Delsarte–Yudin bounds for 24 particles on a circle with the soft-core repulsion 1/(1 + (r/1.5)³)

N = 24 classical particles lie on the unit circle in ℝ², and r is the chord between two. The energy E sums 1/(1 + (r/1.5)³) over all 276 pairs, and E₀ is its minimum. Particles may coincide.

Bounds, including those on the energy's second difference in N, are rounded outwards (lower ones down, upper ones up). Gaps and the slack on the trial come from the printed bounds.

Write 1/(1 + (r/1.5)³) as f(t), with t = x·y = 1 − r²/2. For a pair at the angle θ put P_k(t) = cos kθ. By the addition theorem, each structure factor S_k = 1 + (1/12) Σ_pairs P_k(t) is a sum of squares. For h = Σ c_k P_k,
E = 288 c₀ − 12 h(1) + Σ_pairs (f − h) + 12 Σ_(k≥1) c_k S_k,
so E₀ ≥ 288 c₀ − 12 h(1) if h ≤ f and c₁, c₂, … ≥ 0. Numerically f = 0.606 + 0.366 P₁ + 0.0539 P₂ − 0.00847 P₃ − 0.00965 P₄ − 0.00444 P₅ − 0.00164 P₆ + … The negative P₃ term rules out h = f.

Linear programs find h, and interval arithmetic proves h ≤ f. The dual optimum (uncertified) gives a particle w partners at each contact point t, and its first negative S_k shows the least degree worth trying next.
degree | t (w) with w ≥ 0.01 | f(t) | lower bound | next S_k ≤ −0.002 (k ≤ 30) | seconds
1 | −0.043 (23) | 0.528 | 145.7 | S₂ = −22 | 0.04
2 | −1 (4), −0.245 (12.8), 1 (6.2) | 0.297, 0.462, 1 | 159.385 | S₅ = −8.9 | 0.03
5 | −0.907 (5.2), −0.212 (11.6), 1 (6.2) | 0.312, 0.472, 1 | 159.471 | S₆ = −0.63 | 0.04
6 | −0.901 (5.2), −0.223 (11.6), 1 (6.2) | 0.313, 0.469, 1 | 159.472 | – | 0.04

The best of 300 descents puts the particles on 3 sites, to within r = 0.02: 3 sites holding 8. Pairs of sites lie at t = −1/2 (×3). Its S_k start 0, 0, 24, 0, 0, 24. Its verified energy gives 159.472 ≤ E₀ ≤ 159.603. Random positions average 167.317, so the correlation energy (the amount that the upper bound saves) is 7.714. Relative to the correlation energy, the gap is 180% at degree 1, 2.8% at 2, 1.7% at 5 and 1.7% at 6.

A short certificate is exactly
h = 0.59535 + 0.3508 P₁ + 0.0528 P₂ + 0.001 P₅,
with h ≤ f proved on 19 subintervals. It has h(1) = 0.99995 against f(1) = 1, so E₀ ≥ 159.461. Its slack on the trial is 0.142. From unrounded values, the S_k supply under 0.1% of that. The table shares out the rest, assigning the trial's pairs to the nearest local minimum of f − h.
t | P₁, P₂, P₅ | f | h | pairs | share of slack
−0.903 | −0.903, 0.631, 0.605 | 0.31250 | 0.31249 | 0 | 0%
−0.211 | −0.211, −0.911, −0.874 | 0.47240 | 0.47236 | 192 | 97.0%
1 | 1, 1, 1 | 1.00000 | 0.99995 | 84 | 3.0%

The same h gives E₀ ≥ 0.297675N² − 0.499975N for every N.
N | lower | trial's sites × occupancy | upper
22 | 133.075 | 2×6 + 2×5 | 133.344
23 | 145.970 | 3×6 + 1×5 | 146.245
24 | 159.461 | 3×8 | 159.603
25 | 173.547 | 1×9 + 2×8 | 173.854
26 | 188.228 | 2×9 + 1×8 | 188.543
With the best bounds for 24, this puts E₀(25) − 2E₀(24) + E₀(23) between 0.31 and 1.16.

Must particles come close? If all pairs have r ≥ r₀, h ≤ f is only needed there, and degree 30 gives E ≥ 159.481 for r₀ = 0.02, E ≥ 159.530 for r₀ = 0.05 and E ≥ 160.256 for r₀ = 0.1. The last exceeds the upper bound, so every ground state has a pair with r < 0.1.